Weighted clusters for the spin-1/2 XXZ model on the triangle-decorated face-centred cubic lattice, J = (−1, −1), Δ = −1.5

Spins 1/2 sit on the infinite face-centred cubic lattice with an extra site joined to both ends of every bond. Its 3D cell has seven sites (A, B1 to B6), and A(1,0,0) is A shifted by (1,0,0) cells. Each cell's 18 bonds form two symmetry classes:
class 1, J₁ = −1: A–A(1,0,0), A–A(0,1,0), A–A(0,0,1), A–A(1,−1,0), A–A(1,0,1), A–A(0,1,1) (original bonds, making a connected net)
class 2, J₂ = −1: A–B1, A–B1(0,−1,−1), A–B2, A–B2(0,−1,0), A–B3, A–B3(−1,0,−1), A–B4, A–B4(−1,1,0), A–B5, A–B5(0,0,1), A–B6, A–B6(1,0,0) (making a connected net)
H = Σ J (SˣᵢSˣⱼ + SʸᵢSʸⱼ + Δ SᶻᵢSᶻⱼ) counts each bond once, with Δ = −1.5 and ħ = 1. Bound the ground-state energy per site, e.

Bounds are rounded outwards (lower ones down, upper ones up). Gaps and percentages come from the printed numbers.

Let t₁, t₂ be the means of ⟨SˣSˣ + SʸSʸ⟩ over each class and z₁, z₂ those of ⟨SᶻSᶻ⟩ over each class. Then e = −(6/7)t₁ − (12/7)t₂ + (9/7)z₁ + (18/7)z₂. One bond splits by its total Sᶻ, with levels −0.875, 0.125, 0.375. Term by term, e ≥ −(18/7) × 0.875 = −2.2500.

Any state bounds e from above. These repeat a unit along the given cell vectors, perhaps with commuting or disjoint gates on top, so that interval arithmetic can evaluate them on the infinite lattice.
optimized unit | repeated by | e ≤
seven unentangled spins | (1,0,0) (0,1,0) (0,0,1) | −0.6428
seven spins with 18 commuting gates exp(−iθSᶻSᶻ), one a bond, in local axes | (1,0,0) (0,1,0) (0,0,1) | −0.7095
one 14-site cluster | (1,0,0) (0,1,2) (0,1,0) | −0.6741
one 14-site cluster joined by two 4-site gates | (1,0,0) (0,1,2) (0,1,0) | −0.6919

For Anderson's cluster bound, spread one cell's total couplings, −6 for t₁, −12 for t₂, 9 for z₁ and 18 for z₂, over the matching terms in a cluster, to make an operator W. Averaged over its symmetry copies, ⟨W⟩ = 7e in the ground state, so e ≥ λ/7 for its lowest eigenvalue λ. The weights can be tuned, and other terms added with weights that cancel over equivalent places, since neither changes that average. These are six of 50 clusters tried with tuned weights, each the best trade-off of bound and simplicity in its size range, except IV, picked as a weaker contrast:
I, a class-2 bond with three of its 23 neighbours: A, B1, A(0,1,1), B6, B6(1,0,0)
II, a class-2 bond with five of its 23 neighbours: A, B1, A(0,1,1), B1(0,−1,−1), A(0,−1,−1), B6, B6(1,0,0)
III, a class-2 bond with six of its 23 neighbours: A, B1, A(0,1,1), B1(0,−1,−1), B6, B6(1,0,0), A(1,0,0), A(−1,0,0)
IV, a class-1 square with four of its 70 neighbours: A, A(1,0,0), A(1,1,1), A(0,1,1), B1, B1(1,0,0), B6(1,0,0), B6(1,1,1)
V, a class-2 bond with ten of its 23 neighbours: A, B1, A(0,1,1), B1(0,−1,−1), B6, B6(1,0,0), A(1,0,0), A(−1,0,0), A(0,1,0), A(0,0,1), A(−1,1,0), A(1,0,1)
VI, a class-2 bond with eleven of its 23 neighbours: A, B1, A(0,1,1), B1(0,−1,−1), A(0,−1,−1), A(1,0,0), A(−1,0,0), A(0,1,0), A(0,0,1), A(−1,1,0), A(1,0,1), B6, B6(1,0,0)

The table has certified lower bounds on e, with the number of free weights in brackets. The gap is from a row's best bound to the best trial state's energy, relative to that energy's magnitude, 0.7095.
cluster | sites | bonds by class | equal weights | tuned weights | added pair terms | added four-site terms | gap | seconds
I | 5 | 1+4 | −1.1338 | −1.0601 (4) | none free | none free | 49% | <0.1
II | 7 | 2+6 | −1.0394 | −0.9133 (4) | −0.9124 (6) | −0.9122 (14) | 29% | 0.3
III | 8 | 3+7 | −1.0606 | −0.8840 (10) | −0.8808 (20) | not run | 24% | 0.4
IV | 8 | 4+8 | −1.0315 | none free | none free | none free | 45% | 0.2
V | 12 | 17+7 | −1.0895 | −0.8497 (18) | −0.8456 (36) | not run | 19% | 13
VI | 13 | 18+8 | −1.0982 | −0.8442 (22) | −0.8419 (50) | not run | 19% | 36
On VI, tuned weights close 65% of the gap from −1.0982 and added pair terms 0.59%. The 7 sites of II beat the 8 of IV by 0.1193.

Number the sites of III from 1 to 8. Each row's terms share its weight evenly.
for | terms | equal weight | mean in a ground state of that W | tuned weight
t₁ | 1–3 | −2 | 0.215 | −2
t₁ | 1–7, 1–8 | −4 | 0.215 | −4
t₂ | 1–2 | −12/7 | 0.205 | −3.4
t₂ | 1–4 | −12/7 | 0.363 | −4.4
t₂ | 1–5, 1–6 | −24/7 | 0.205 | −6.9
t₂ | 2–3 | −12/7 | 0.443 | 0.9
t₂ | 5–8, 6–7 | −24/7 | 0.443 | 1.8
z₁ | 1–3 | 3 | −0.033 | 3
z₁ | 1–7, 1–8 | 6 | −0.033 | 6
z₂ | 1–2 | 18/7 | −0.012 | 3.7
z₂ | 1–4 | 18/7 | −0.115 | 2.5
z₂ | 1–5, 1–6 | 36/7 | −0.012 | 7.4
z₂ | 2–3 | 18/7 | −0.194 | 1.5
z₂ | 5–8, 6–7 | 36/7 | −0.194 | 2.9
Equal weights let z₂ be −0.194 on 5–8 but −0.012 on the equivalent 1–5. Tuning gives these two terms the weights 1.5 and 3.7, and both means become −0.051 in a mixture of the tuned W's lowest states. For total Sᶻ = 0, 1, 2, 3, 4, W's lowest levels are −6.1879, −6.1874, −6.1606, −6.0741, 6.7500. With these rounded weights, interval Cholesky factorization proves W ≥ −6.1879, so e ≥ −0.8840.

The best lower bound is the table's entry for VI with added pair terms, whose certificate isn't printed. So −0.8419 ≤ e ≤ −0.7095, which is 0.0667 to 0.1991 below the unentangled state's −0.6428.
uncertified mean | optimum of cluster VI | best trial state | difference × coefficient in e
t₁ | 0.2148 | 0.2289 | −0.0121
t₂ | 0.2862 | 0.2564 | 0.0511
z₁ | −0.0025 | −0.0095 | −0.0090
z₂ | −0.0637 | −0.0240 | 0.1021
The last column adds up to 0.1321, which differs from cluster VI's gap of 0.1324 owing to rounding.

Retuning cluster V, without added terms, at other values of Δ gives these bounds, beside its uncertified means:
Δ | e ≥ | t₁ | t₂ | z₁ | z₂
−3 | −1.0959 | 0.14 | 0.23 | −0.01 | −0.10
−2.5 | −1.0028 | 0.16 | 0.24 | −0.01 | −0.10
−2 | −0.9180 | 0.18 | 0.26 | −0.01 | −0.09
−1 | −0.7979 | 0.24 | 0.29 | −0.005 | −0.05
−0.5 | −0.7519 | 0.25 | 0.29 | −0.01 | −0.05
0.5 | −0.6745 | 0.27 | 0.28 | −0.02 | −0.03
Used as a trial state at another Δ, the original ground state has energy e + (−(6/7)z₁ − (12/7)z₂)(Δ + 1.5), which can't be below that row's bound. Since e ≤ −0.7095, Δ = 0.5 gives (6/7)z₁ + (12/7)z₂ ≤ (−0.6745 + 0.7095)/(−2) ≤ −0.017 and Δ = −3 gives (6/7)z₁ + (12/7)z₂ ≥ (−1.0959 + 0.7095)/1.5 ≥ −0.258.